Critical couplings of the finite-range well 1 + r, from Birman–Schwinger traces

In the continuum in three dimensions, H = −∇² − g v(r) (ħ = 1, mass ½), with v(r) = 1 + r for r < 1 and v = 0 beyond. Bound states with ℓ = 0 appear at couplings g₁ < g₂ < …. Bound the first two from the sums Tₙ = Σⱼ gⱼ⁻ⁿ, then repeat for ℓ = 1 and for ℓ = 2.

Bounds are rounded outwards (lower ones down, upper ones up). Percentages come from the printed numbers.

At zero energy the radial function is f, with f″ + 2f′/r = −g v f and f(0) = 1. It joins 1/r at r = 1 when the Jost function D(g) = f(1) + f′(1) vanishes. In f = Σ(−g)ⁿfₙ, with f₀ = 1, the step from v fₙ to fₙ₊₁ turns r^p into r^(p+2)/((p + 2)(p + 3)). With D = Σ(−g)ⁿdₙ, so that dₙ₊₁ = ∫₀¹ r v fₙ dr:

v f₀ = 1 + r
f₁ = r²/6 + r³/12
d₁ = 1/2 + 1/3 = 5/6 ≈ 0.8333333
v f₁ = r²/6 + r³/4 + r⁴/12
f₂ = r⁴/120 + r⁵/120 + r⁶/504
d₂ = 1/24 + 1/20 + 1/72 = 19/180 ≈ 0.1055556
v f₂ = r⁴/120 + r⁵/60 + 13r⁶/1260 + r⁷/504
f₃ = r⁶/5040 + r⁷/3360 + 13r⁸/90720 + r⁹/45360
d₃ = 1/720 + 1/420 + 13/10080 + 1/4536 = 479/90720 ≈ 0.005279982
v f₃ = r⁶/5040 + r⁷/2016 + r⁸/2268 + r⁹/6048 + r¹⁰/45360
f₄ = r⁸/362880 + r⁹/181440 + r¹⁰/249480 + r¹¹/798336 + r¹²/7076160
d₄ = 1/40320 + 1/18144 + 1/22680 + 1/66528 + 1/544320 = 241/1710720 ≈ 0.0001408764

Decimals are shown rounded, and later steps use unrounded values. D is the determinant Π(1 − g/gⱼ) of a positive kernel, so T₁ = d₁, T₂ = d₁T₁ − 2d₂, and so on by Newton's identities:

T₂ = 25/36 − 19/90 = 29/60 ≈ 0.4833333
T₃ = 29/72 − 19/216 + 479/30240 = 1111/3360 ≈ 0.3306548
T₄ = 1111/4032 − 551/10800 + 479/108864 − 241/427680 = 1139443/4989600 ≈ 0.2283636

Positivity means Tₙ^(−1/n) < g₁ < Tₙ₋₁/Tₙ. By Bonferroni's inequalities, the first zero of D cut off at order n is a lower bound for odd n and an upper one for even n. A validated node count gives 1.4466172 < g₁ < 1.4466173, and brackets give each printed bound's relative error, from the middle of that interval.

n | Tₙ^(−1/n) | Tₙ₋₁/Tₙ | zero at order n
1 | 1.20 (17%) | none | 1.20 (17%)
2 | 1.4383 (0.57%) | 1.73 (20%) | 1.476 (2.0%)
3 | 1.44613 (0.034%) | 1.462 (1.1%) | 1.4455 (0.077%)
4 | 1.446582 (0.0024%) | 1.4480 (0.096%) | 1.446644 (0.0018%)

Four traces also define a 2×2 Ritz problem, (T₁ − gT₂)(T₃ − gT₄) = (T₂ − gT₃)², or g² − 29.22498g + 40.19926 = 0. Its roots G₁ ≈ 1.447171 and G₂ ≈ 27.778 give g₁ ≤ 1.44718, 2.5 times closer than T₃/T₄, and g₂ ≤ 27.8. Taking G₂⁻⁴ ≈ 1.68×10⁻⁶ out of T₄ gives g₁ ≥ 1.446585, barely above 1.446582. Taking G₁⁻² ≈ 0.47749 out of T₂ gives g₂ ≥ 13.0, which is 12% below the node count's g₂ ≈ 14.700.

For ℓ = 1, the divisor is (p + 2)(p + 5) and D = f(1) + f′(1)/3:
v f₀ = 1 + r
f₁ = r²/10 + r³/18
d₁ = 1/6 + 1/9 = 5/18 ≈ 0.2777778
v f₁ = r²/10 + 7r³/45 + r⁴/18
f₂ = r⁴/280 + 7r⁵/1800 + r⁶/972
d₂ = 1/120 + 7/675 + 1/324 = 353/16200 ≈ 0.02179012
v f₂ = r⁴/280 + 47r⁵/6300 + 239r⁶/48600 + r⁷/972
f₃ = r⁶/15120 + 47r⁷/441000 + 239r⁸/4276800 + r⁹/104976
d₃ = 1/5040 + 47/132300 + 239/1166400 + 1/26244 = 81959/102876480 ≈ 0.0007966738
d₄ ≈ 0.00001681452
T₂ = 25/324 − 353/8100 = 68/2025 ≈ 0.03358025
T₃ = 34/3645 − 353/58320 + 81959/34292160 = 194267/34292160 ≈ 0.005665056
T₄ ≈ 0.0015736266 − 0.0007317177 + 0.0002212983 − 0.0000672581 ≈ 0.0009959491
Then g² − 63.94937g + 330.0335 = 0, so 5.6292 ≤ g₁ ≤ 5.663 and, from T₂, 20.4 ≤ g₂ ≤ 58.3.

For ℓ = 2, the divisor is (p + 2)(p + 7) and D = f(1) + f′(1)/5:
v f₀ = 1 + r
f₁ = r²/14 + r³/24
d₁ = 1/10 + 1/15 = 1/6 ≈ 0.1666667
v f₁ = r²/14 + 19r³/168 + r⁴/24
f₂ = r⁴/504 + 19r⁵/8400 + r⁶/1584
d₂ = 1/280 + 19/4200 + 1/720 = 239/25200 ≈ 0.009484127
v f₂ = r⁴/504 + 107r⁵/25200 + 401r⁶/138600 + r⁷/1584
f₃ = r⁶/33264 + 107r⁷/2116800 + 401r⁸/14414400 + r⁹/199584
d₃ = 1/15120 + 107/882000 + 401/5544000 + 1/71280 = 19127/69854400 ≈ 0.0002738124
d₄ ≈ 4.790669×10⁻⁶
T₂ = 1/36 − 239/12600 = 37/4200 ≈ 0.008809524
T₃ = 37/25200 − 239/151200 + 19127/23284800 = 5503/7761600 ≈ 0.0007090033
T₄ ≈ 0.0001181672164 − 0.0000835506425 + 0.0000456353978 − 0.0000191626769 ≈ 0.00006108929
Then g² − 110.9176g + 1143.103 = 0, so 11.311 ≤ g₁ ≤ 11.50 and, from T₂, 28.3 ≤ g₂ ≤ 99.5.

In these two cases node counts give g₁ ≈ 5.6328 and 11.338, and g₂ ≈ 25.069 and 36.891, so g₂/g₁ goes from 10.2 to 4.45 and 3.25. Bargmann's 1/T₁ now falls short of g₁ by 36% and 47%, and T₂^(−1/2) by 3.1% and 6.0%. Since 11.50 < 13.0, the first ℓ = 2 level binds before the second ℓ = 0 level.